The one-dimensional soft-Coulomb model of [He–He–H]²⁺

Three electrons on a continuous line repel by w(r) = 1/√(r² + 1), in atomic units. Fixed nuclei of charges 2, 2 and 1 at x = −3, 0 and 3 attract each with v(x) = −2/√((x + 3)² + 1) − 2/√(x² + 1) − 1/√((x − 3)² + 1). E is the lowest doublet, and E′ the second doublet. Nuclear repulsion is not included.

Bounds, including those on v and orbital energies, are rounded outwards (lower ones down, upper ones up). Gaps come from the printed numbers.

Cutting the line at ±11 with Neumann conditions can only lower E, and v ≥ −0.501 outside. With one, two or three electrons out there, their repulsion dropped and the rest bounded as below, the energy is at least −4.550 − 0.501 = −5.051, −2.553 − 2 × 0.501 = −3.555 or −3 × 0.501 = −1.503. So a lower bound for |x| < 11 holds on the whole line, up to −5.051.

At the nuclei, v(−3) = −2 − 2/√10 − 1/√37 = −2.797, v(0) = −2/√10 − 2 − 1/√10 = −2.949 and v(3) = −2/√37 − 2/√10 − 1 = −1.961. Inside the cuts, orbitals 1 to 5 have energies of at least −2.553, −2.260, −1.791, −1.487, −1.151. Dropping w gives E ≥ −2 × 2.553 − 2.260 = −7.366.

A preliminary trial state gives E ≤ −5.91. Bazley's inequality w ≥ P[P(w + c)⁻¹P]⁻¹P − c holds for any projection P and shift c > 0. If P keeps the orbital products with energy under the cutoff −5.91 + 3c, all others stay at or above −5.91, and a finite matrix gives the bound. Projected singly, the pairs in the orbitals (1,1,2), even or odd under exchange, would trade means for harmonic means:
pair | number | ⟨w⟩ | 1/⟨1/(w + 0.05)⟩ − 0.05
(1,1) even | 1 | 0.648 | 0.554
(1,2) odd | 1.5 | 0.532 − 0.149 ≈ 0.383 | 0.344
(1,2) even | 0.5 | 0.532 + 0.149 ≈ 0.681 | 0.588
First order is about −7.366 + 0.648 + 1.5 × 0.383 + 0.5 × 0.681 ≈ −5.803. The cutoff −5.76 keeps 19 doublets and gives −5.935. The best trial state's main configurations in the first eight orbitals have these uncertified weights.
orbitals | energy | in that matrix's lowest state | in the best trial state
(1,1,2) | −2 × 2.553 − 2.260 = −7.366 | 0.8568 | 0.8376
(1,2,3) | −2.553 − 2.260 − 1.791 = −6.604 | 0.0900 | 0.0973
(1,1,4) | −2 × 2.553 − 1.487 = −6.593 | 0.0371 | 0.0422
(1,1,3) | −2 × 2.553 − 1.791 = −6.897 | 0.0038 | 0.0062
(1,2,2) | −2.553 − 2 × 2.260 = −7.073 | 0.0040 | 0.0035
(1,1,5) | −2 × 2.553 − 1.151 = −6.257 | 0.0020 | 0.0022
(2,2,4) | −2 × 2.260 − 1.487 = −6.007 | 0.0013 | 0.0017
all others | – | 0.0050 | 0.0093

Rayleigh–Ritz with walls at ±11 gives upper bounds, and gaps are relative to w's effect, 1.45.
c | cutoff | Neumann states | lower | upper | gap | time
0.05 | −5.76 | 19 | −5.935 | −5.913 | 1.5% | 60 ms
0.3 | −5.01 | 55 | −5.9240 | −5.9175 | 0.45% | 70 ms
0.7 | −3.81 | 194 | −5.9208 | −5.9190 | 0.12% | 0.11 s
1.5 | −1.41 | 925 | −5.91973 | −5.91945 | 0.019% | 0.87 s
So −5.91973 ≤ E ≤ −5.91945. Removing electrons in turn (the least spin is lowest, by Lieb–Mattis) leaves [He–He–H]³⁺ in [−4.54922, −4.54921], costing 1.37023 to 1.37052, then [He–He–H]⁴⁺ in [−2.55289, −2.55288], costing 1.99632 to 1.99634.

The same method encloses the other state.
state | bound without w (inside the cuts) | main orbitals and weight | lower | upper | minus E
second doublet | −7.073 | (1,2,2), 60% | −5.72757 | −5.72728 | [0.19188, 0.19245]

Moving the three nuclei gives:
spacings | nuclear repulsion | that plus E | E′ − E
2, 2 | 6w(2) + 2w(4) = 3.1684 | [−3.63887, −3.63847] | [0.34062, 0.34253]
2.5, 2.5 | 6w(2.5) + 2w(5) = 2.6206 | [−3.69428, −3.69337] | [0.24725, 0.24926]
3, 3 | 6w(3) + 2w(6) = 2.226165 | [−3.69357, −3.69328] | [0.19188, 0.19245]
3.5, 3.5 | 6w(3.5) + 2w(7) = 1.9312 | [−3.68191, −3.68116] | [0.16087, 0.16242]
4.5, 4.5 | 6w(4.5) + 2w(9) = 1.5224 | [−3.6641, −3.6622] | [0.1193, 0.1233]
So along this path the total has a local minimum between (2, 2) and (3.5, 3.5).